Contact forces on a line: energy bounds for ABC with masses 6 : 1 : 1

Particles on a continuous line, at zero total momentum, have H = Σpᵢ²/2mᵢ − Σgᵢⱼ δ(xᵢ − xⱼ), with ħ = 1, masses m_A = 6, m_B = 1 and m_C = 1, and couplings g_AC = 2, g_BC = 3 and g_AB = 1, 2 or 5. Bound the bottom E of the spectrum of ABC, and test its stability.

Bounds given as decimals are rounded outwards (lower ones down, upper ones up), and decimal values of ε down. Percentages come from the printed numbers.

Pairs. If the kinetic energy is shared out as Σaᵢⱼpᵢⱼ², with pᵢⱼ conjugate to xᵢ − xⱼ, each attractive pair contributes at least −g²/4a. With μ the reduced mass, the naive a = 1/(4μ) drops the pairs' overall motion, and Hall and Post's a = (mᵢ + mⱼ)/(2μΣm) does not. Their optimized version also mixes spectators' momenta into each pᵢⱼ (particles are numbered alphabetically). Percentages are gaps to the best upper bound, relative to its size.
For g_AB = 1, the attractive pairs AB, AC and BC get a = (7/24, 7/24, 1/2) and E ≥ −6/7 − 24/7 − 9/2 = −123/14 (54%), or a = (49/96, 49/96, 1/4) and E ≥ −24/49 − 96/49 − 9 = −561/49 (101%). With p₁₂ = (p₁ − p₂)/2 + (3/20)p₃, p₁₃ = (p₁ − p₃)/2 + (1/16)p₂ and p₂₃ = (p₂ − p₃)/2 − (1/11)p₁, the shares can be a = (0.2342, 0.4264, 0.7661), rounded down, and E ≥ −6.350 (11%).
For g_AB = 2, the attractive pairs AB, AC and BC get a = (7/24, 7/24, 1/2) and E ≥ −24/7 − 24/7 − 9/2 = −159/14 (47%), or a = (49/96, 49/96, 1/4) and E ≥ −96/49 − 96/49 − 9 = −633/49 (68%). With p₁₂ = (p₁ − p₂)/2 + (1/6)p₃, p₁₃ = (p₁ − p₃)/2 + (1/6)p₂ and p₂₃ = (p₂ − p₃)/2, the shares can be a = (0.3750, 0.3750, 0.6666), rounded down, and E ≥ −8.709 (13%).
For g_AB = 5, the attractive pairs AB, AC and BC get a = (7/24, 7/24, 1/2) and E ≥ −150/7 − 24/7 − 9/2 = −411/14 (62%), or a = (49/96, 49/96, 1/4) and E ≥ −600/49 − 96/49 − 9 = −1137/49 (28%). With p₁₂ = (p₁ − p₂)/2 + (5/22)p₃, p₁₃ = (p₁ − p₃)/2 + (4/11)p₂ and p₂₃ = (p₂ − p₃)/2 + (11/54)p₁, the shares can be a = (0.5343, 0.2986, 0.4946), rounded down, and E ≥ −19.60 (8.5%).

Orderings. Cut space into the orderings of the particles, and split each contact's g into shares y and y′ for the two orderings that meet there. In one ordering, give the particles numbers u that step up by y from left to right. Completing the squares |∂ᵢΨ + 2mᵢuᵢΨ|², with Σmu shifted to 0, absorbs those shares and leaves the energy ε = −2[Σmu² − (Σmu)²/Σm], so E ≥ min ε. One choice is y = g/2. Another is Barta's, 2mᵢuᵢ = −∂ᵢ ln ψ for ψ = exp(−Σκᵢⱼ|xᵢ − xⱼ|) with κ = μg, and then ε is ψ's local energy. Mirror images are counted together.
For g_AB = 1, κ = 6/7 (AB), 12/7 (AC) and 3/2 (BC).
ordering | ε for y = g/2 | 2mu from ψ | its ε
ABC | −111/16 | −18/7, −9/14, 45/14 | −5.924
ACB | −183/16 | −18/7, 3/14, 33/14 | −3.353
BAC | −39/16 | −33/14, −6/7, 45/14 | −8.006
Halving is limited by ACB, where u = (0, 1, 5/2) and E ≥ −2[29/4 − (7/2)²/8] = −183/16 (101%). Barta's choice is limited by BAC, and gives E ≥ −8.006 (41%).
For g_AB = 2, κ = 12/7 (AB), 12/7 (AC) and 3/2 (BC).
ordering | ε for y = g/2 | 2mu from ψ | its ε
ABC | −183/16 | −24/7, 3/14, 45/14 | −6.169
ACB | −183/16 | −24/7, 3/14, 45/14 | −6.169
BAC | −4 | −45/14, 0, 45/14 | −10.332
Halving is limited by ABC, where u = (0, 1, 5/2) and E ≥ −2[29/4 − (7/2)²/8] = −183/16 (48%). Barta's choice is limited by BAC, and gives E ≥ −10.332 (34%).
For g_AB = 5, κ = 30/7 (AB), 12/7 (AC) and 3/2 (BC).
ordering | ε for y = g/2 | 2mu from ψ | its ε
ABC | −543/16 | −6, 39/14, 45/14 | −12.05
ACB | −183/16 | −6, 3/14, 81/14 | −19.77
BAC | −223/16 | −81/14, 18/7, 45/14 | −22.46
Halving is limited by ABC, where u = (0, 5/2, 4) and E ≥ −2[89/4 − (13/2)²/8] = −543/16 (88%). Barta's choice is limited by BAC, and gives E ≥ −22.46 (24%).

Best shares. Maximizing min ε, with y + y′ ≥ g at each contact, is a convex problem, whose solution is rounded here. The last column compares its multipliers with the orderings' probabilities in the best one-term trial state, each rounded so that they add up to 1. For g_AB = 1:
ordering | y | ε | probability
ABC | 0.05, 1.78 | −5.820 | 0.291 / 0.298
ACB | 0.58, 1.22 | −5.737 | 0.306 / 0.357
BAC | 0.95, 1.42 | −5.783 | 0.403 / 0.345
So E ≥ −5.820, and with six decimals in y, E ≥ −5.780 (1.4%, 0.06 s).
For g_AB = 2:
ordering | y | ε | probability
ABC | 0.606, 1.5 | −7.767 | 0.289 / 0.317
ACB | 0.606, 1.5 | −7.767 | 0.289 / 0.317
BAC | 1.394, 1.394 | −7.773 | 0.422 / 0.366
So E ≥ −7.773, and with six decimals in y, E ≥ −7.770 (0.75%, 0.01 s).
For g_AB = 5:
ordering | y | ε | probability
ABC | 2.25, 0.41 | −18.25 | 0.316 / 0.360
ACB | 0.66, 2.59 | −18.18 | 0.233 / 0.222
BAC | 2.75, 1.34 | −18.22 | 0.451 / 0.418
So E ≥ −18.25, and with six decimals in y, E ≥ −18.22 (0.83%, 0.01 s).

Upper bounds. The state exp(−Σ c × gap between neighbours) is continuous if each rate c depends only on the two groups that the gap separates, and an ordering then has weight Π1/c, as does its mirror image.
For g_AB = 1, ψ has c = 18/7 (A|BC), 33/14 (B|AC) and 45/14 (C|AB), and the weighted mean of its unrounded ε gives E ≤ −423/76. Rates (2.9, 2.5, 3) give −5.642, and a sum of six such terms gives −5.698 (0.8 s).
For g_AB = 2, ψ has c = 24/7 (A|BC), 45/14 (B|AC) and 45/14 (C|AB), and the weighted mean of its unrounded ε gives E ≤ −7.616. Rates (3.7, 3.2, 3.2) give −7.663, and a sum of six such terms gives −7.712 (0.6 s).
For g_AB = 5, ψ has c = 6 (A|BC), 81/14 (B|AC) and 45/14 (C|AB), and the weighted mean of its unrounded ε gives E ≤ −17.86. Rates (6.4, 5.5, 3.4) give −17.99, and a sum of six such terms gives −18.07 (0.7 s).

Result. The same method bounds the fragments, whose energies are the break-up thresholds. For g_AB = 1, −5.780 ≤ E ≤ −5.698. The thresholds obey E(BC) ≥ −9/4, E(AC) ≥ −12/7 and E(AB) ≥ −3/7, so ABC is stable by at least 3.4. For g_AB = 2, −7.770 ≤ E ≤ −7.712. The thresholds obey E(BC) ≥ −9/4, E(AB) ≥ −12/7 and E(AC) ≥ −12/7, so ABC is stable by at least 5.4. For g_AB = 5, −18.22 ≤ E ≤ −18.07. The thresholds obey E(AB) ≥ −75/7, E(BC) ≥ −9/4 and E(AC) ≥ −12/7, so ABC is stable by at least 7.3.